Stability against breakup of charges (−1, +2, −1, −1) of masses (1.5, 1, 1, 1) in a plane

Four point charges move in a continuous plane, with H = Σ pᵢ²/2mᵢ + Σᵢ<ⱼ qᵢqⱼ/rᵢⱼ and ħ = 1. Particles 1 to 4 have charges −1, +2, −1, −1 and masses 1.5, 1, 1, 1. E is the bottom of the spectrum, at zero total momentum, with identical particles symmetric in space. Labels such as 12 name groups of particles. Is there a bound state, and by how much?

All bounds are rounded outwards (lower ones down, upper ones up), with T and the required −V rounded up. Percentages come from the printed numbers and, except the first trial function's, are rounded down.

By the HVZ theorem the continuum starts at the lowest breakup into two fragments. A trial energy proves binding only against lower bounds on those. A fragment with no attraction counts as 0, and a pair with attraction −g/r and ν = 1/mᵢ + 1/mⱼ has −2g²/ν. Triples are bounded below by a verified local energy (Barta) or by their pairs. Upper bounds come from Gaussians or from their own breakups. Rounded outwards:
12: g = 2, ν = 5/3, energy −4.8
23, 24: g = 2, ν = 2, energy −4
123, 124: [−6.7344, −6.7031], at least 39% below its pair 12
234: [−6.0567, −6.0335], at least 50% below its pair 23

The breakups, up to symmetry, are:
fragments | their charges | energy
123 + 4 | 0, −1 | [−6.7344, −6.7031]
234 + 1 | 0, −1 | [−6.0567, −6.0335]
12 + 34 | +1, −2 | −4.8
13 + 24 | −2, +1 | −4
134 + 2 | −3, +2 | 0
The lowest is 123 + 4.

A first trial function is exp(−Σ aᵢⱼrᵢⱼ²), with a₁₂ = 2.1, a₂₃ = a₂₄ = 0.25 and the rest zero. Its kinetic energy is Σaν ≈ (2.1 × 5/3 + 2 × 0.25 × 2) ≈ 4.50. Each ⟨1/r⟩ is √(2π/Ω), where Ω is the pair's resistance in a network of conductances aᵢⱼ: Ω₁₂ = 0.4762, Ω₁₃ = Ω₁₄ = 4.476, Ω₂₃ = Ω₂₄ = 4.000, Ω₃₄ = 8.000. The potential energy is −2 × 3.632 + 2 × 1.185 − 4 × 1.253 + 0.8862 ≈ −9.02. The total, about −4.52, is 33% short of −6.7344.

Sums of such Gaussians, symmetrized and with every aᵢⱼ locally optimized as a random search adds terms, under a growing cap on their widths, give in ball arithmetic the upper bounds U. Margins are relative, and rounded down.
Gaussians | U | margin below −6.7344 | below −6.7031 (no proof) | seconds
1 | −5.04 | −25.2% | −24.9% | 0.03
3 | −6.45 | −4.23% | −3.78% | 0.08
8 | −6.92 | 2.75% | 3.23% | 0.4
20 | −7.0551 | 4.76% | 5.25% | 1.1
60 | −7.0841 | 5.19% | 5.68% | 3.0
200 | −7.0865 | 5.22% | 5.71% | 12

U first passes −6.7344 with eight Gaussians. The system is bound, by at least 0.352. A separate splitting of H into triples gives E ≥ −7.599, so the binding energy is at most 0.896.

In the last trial state (⟨1/r⟩ is rounded so as to raise the energy, and ⟨r⟩ is uncertified):
pairs | qᵢqⱼ | ⟨1/r⟩ | ⟨r⟩ | ⟨r⟩ of the pair alone
12 | −2 | 4.0582 | 0.532 | 0.417
13, 14 | +1 | 1.6624 | 1.05 | –
23, 24 | −2 | 2.6613 | 0.885 | 0.500
34 | +1 | 1.2644 | 1.33 | –
Its potential energy is thus V ≤ −14.172, and its kinetic energy is found to be T ≤ 2.1994/m₁ + 3.6231/m₂ + 0.99861/m₃ + 0.99861/m₄. For other masses the same state, best dilated, gives E ≤ −V²/(4T). That proves binding if it's below each breakup whose fragments don't have opposite charges, since a 1/r tail binds any that do. For a fragment of three or more, lighter particles keep the lower bound, and ones f times as heavy at worst multiply it by f. For example:
change | T | E ≤ | those breakups ≥ | verdict
m₁ × 0.8 | 7.4532 | −6.736 | −6.735 (123 + 4) | bound
m₁ × 1.25 | 6.7934 | −7.391 | −8.418 (123 + 4) | undecided
m₂ × 0.8 | 7.9924 | −6.282 | −6.735 (123 + 4) | undecided
m₂ × 1.25 | 6.3620 | −7.892 | −8.418 (123 + 4) | undecided
m₃ × 0.8 | 7.3363 | −6.844 | −6.735 (123 + 4) | bound
m₃ × 1.25 | 6.8869 | −7.290 | −8.418 (123 + 4) | undecided
m₃ and m₄ × 0.8 | 7.5859 | −6.619 | −6.735 (123 + 4) | undecided
m₃ and m₄ × 1.25 | 6.6872 | −7.508 | −8.418 (123 + 4) | undecided
At the original masses it's enough that −V ≥ 13.817 > √(4 × 7.0866 × 6.7344). The repulsions add up to at most 4.590 and can only raise thresholds, so they could all be 7.7% stronger.